A particle in a polyiamond of 45 triangles

·· ·· ·· ·· ·· ·· ▲A ▼B ▲C ▼D ▲E ·· ▲F ··
·· ·· ·· ▲G ▼H ▲I ▼J ▲K ▼L ▲M ▼N ▲O ▼P ▲Q
·· ▼R ▲S ▼T ▲U ▼V ▲W ▼X ▲Y ▼Z ▲a ▼b ▲c ··
·· ▲d ▼e ▲f ▼g ▲h ▼i ▲j ▼k ▲l ▼m ·· ▼n ··
▲o ▼p ·· ▼q ·· ·· ·· ▼r ·· ▼s ·· ·· ·· ··

These equilateral triangles of side 1 are joined along their common edges. Bound the lowest eigenvalue λ₁ of the continuum −∇² with hard walls. Is the uncorrected Crouzeix–Raviart level a lower bound?

Bounds are rounded outwards (lower ones down, upper ones up), and the tabulated levels μ are rounded down. Gaps and percentages come from the printed numbers.

The area is 45√3/4, so Faber–Krahn gives λ₁ ≥ 0.9324. Along the three lattice directions, chord lengths ℓ are at most (6, 5, 4) in I, J and V; (6, 4, 4) in H, K, L, M, N, O, W, X, Y, Z, a and b; (5, 4, 4) in i, j, k, l and m. Each chord costs at least π²/ℓ², |∇ψ|² is 2/3 of the three squared derivatives' sum, and no triangle, listed or not, has a smaller Σ1/ℓ² than the first, so λ₁ ≥ (2π²/3)(1/36 + 1/25 + 1/16) ≥ 0.8571.

Crouzeix–Raviart functions are linear on each triangle and match only at edge midpoints. Their lowest level μ obeys μu = 16u − 4s, where s sums u over the other edges of an edge's two triangles. By Collatz–Wielandt, the largest s/u for any positive u on the 54 inner edges bounds μ from below:

edge | u | s | s/u ≤
AB | 18 | 39 + 27 = 66 | 3.667
AJ | 39 | 18 + 56 + 70 = 144 | 3.693
BC | 27 | 18 + 27 + 55 = 100 | 3.704
CD | 27 | 27 + 55 + 17 = 99 | 3.667
CL | 55 | 27 + 27 + 77 + 73 = 204 | 3.710
DE | 17 | 27 + 34 = 61 | 3.589
EN | 34 | 17 + 62 + 45 = 124 | 3.648
FP | 11 | 29 + 11 = 40 | 3.637
GH | 17 | 24 + 37 = 61 | 3.589
GT | 24 | 17 + 27 + 43 = 87 | 3.625
HI | 37 | 17 + 56 + 62 = 135 | 3.649
IJ | 56 | 39 + 37 + 62 + 70 = 208 | 3.715
IV | 62 | 37 + 56 + 61 + 76 = 230 | 3.710
JK | 70 | 39 + 56 + 77 + 88 = 260 | 3.715
KL | 77 | 55 + 70 + 88 + 73 = 286 | 3.715
KX | 88 | 70 + 77 + 88 + 91 = 326 | 3.705
LM | 73 | 55 + 77 + 62 + 77 = 271 | 3.713
MN | 62 | 34 + 73 + 77 + 45 = 229 | 3.694
MZ | 77 | 73 + 62 + 84 + 67 = 286 | 3.715
NO | 45 | 34 + 62 + 29 + 40 = 165 | 3.667
OP | 29 | 11 + 45 + 40 + 11 = 107 | 3.690
Ob | 40 | 45 + 29 + 47 + 26 = 147 | 3.675
PQ | 11 | 11 + 29 = 40 | 3.637
RS | 13 | 27 + 20 = 47 | 3.616
ST | 27 | 24 + 13 + 20 + 43 = 100 | 3.704
Se | 20 | 13 + 27 + 13 + 21 = 74 | 3.700
TU | 43 | 24 + 27 + 61 + 45 = 157 | 3.652
UV | 61 | 62 + 43 + 45 + 76 = 226 | 3.705
Ug | 45 | 43 + 61 + 31 + 32 = 167 | 3.712
VW | 76 | 62 + 61 + 88 + 70 = 281 | 3.698
WX | 88 | 88 + 76 + 70 + 91 = 325 | 3.694
Wi | 70 | 76 + 88 + 42 + 54 = 260 | 3.715
XY | 91 | 88 + 88 + 84 + 76 = 336 | 3.693
YZ | 84 | 77 + 91 + 76 + 67 = 311 | 3.703
Yk | 76 | 91 + 84 + 57 + 50 = 282 | 3.711
Za | 67 | 77 + 84 + 47 + 39 = 247 | 3.687
ab | 47 | 40 + 67 + 39 + 26 = 172 | 3.660
am | 39 | 67 + 47 + 30 = 144 | 3.693
bc | 26 | 40 + 47 + 7 = 94 | 3.616
cn | 7 | 26 | 3.715
de | 13 | 20 + 5 + 21 = 46 | 3.539
dp | 5 | 13 + 2 = 15 | 3.000
ef | 21 | 20 + 13 + 31 + 14 = 78 | 3.715
fg | 31 | 45 + 21 + 14 + 32 = 112 | 3.613
fq | 14 | 21 + 31 = 52 | 3.715
gh | 32 | 45 + 31 + 42 = 118 | 3.688
hi | 42 | 70 + 32 + 54 = 156 | 3.715
ij | 54 | 70 + 42 + 57 + 30 = 199 | 3.686
jk | 57 | 76 + 54 + 30 + 50 = 210 | 3.685
jr | 30 | 54 + 57 = 111 | 3.700
kl | 50 | 76 + 57 + 30 + 22 = 185 | 3.700
lm | 30 | 39 + 50 + 22 = 111 | 3.700
ls | 22 | 50 + 30 = 80 | 3.637
op | 2 | 5 | 2.500

So μ ≥ 16 − 4×26/7 = 8/7, from IJ, JK, KL, MZ, Wi, cn, ef, fq and hi. Liu's bound 1/λ₁ ≤ 1/μ + (0.1893h)² allows for what such functions miss on triangles of side h. With h = 1 it gives λ₁ ≥ 1.097. From above, take a continuous piecewise linear ψ with these values on the lattice with h = 1/2, where dots lie on the wall:

                             ·   ·   ·   ·   ·       ·
                           ·   4   6   6   4   ·   ·   ·
                 ·   ·   ·   7  11  11  10   6   ·   1   ·
               ·   3   6  10  14  16  15  11   6   2   1   ·
     ·   ·   ·   4   8  12  16  18  18  15  10   5   ·   ·   ·
       ·   1   4   7  11  15  17  18  16  12   6   2   ·
         ·   2   5   8  11  13  14  14  11   6   ·   0   ·
       ·   1   3   4   6   7   8   9   7   5   ·   ·   ·
     ·   0   ·   1   ·   ·   ·   3   ·   2   ·       ·
   ·   0   ·   ·   ·           ·   ·   ·   ·
 ·   ·   ·       ·               ·       ·

With Σψ² = 5735 and Σψψ′ = 15676 over neighbouring pairs, λ₁ ≤ 32(17205 − 15676)/(17205 + 15676) ≤ 1.489. On finer meshes, the same two methods give:

h | edges | μ | lower | upper | gap/upper | time
1/2 | 243 | 1.319 | 1.303 | 1.475 | 12% | 10 ms
1/4 | 1026 | 1.36006 | 1.3559 | 1.4171 | 4.3% | 20 ms
1/8 | 4212 | 1.37578 | 1.3747 | 1.3976 | 1.6% | 60 ms
1/16 | 17064 | 1.381929 | 1.38166 | 1.39051 | 0.64% | 0.9 s (also bounding λ₂ to λ₅)

Given λ₂ ≥ 2.63 from the last mesh, Lehmann–Goerisch with 4333 quartic functions narrows this to 1.386041 ≤ λ₁ ≤ 1.386082.

At h = 1, μ ≈ 1.214. With λ₁ ≈ 1.38606, and from h = 1 to 1/16, μ/λ₁ − 1 is −12%, −4.8%, −1.9%, −0.74% and −0.30%. So μ isn't seen to exceed λ₁ on these meshes, though only Liu's term guarantees a bound. That term accounts for 19% of the slack at h = 1/2 and 6.1% at 1/16.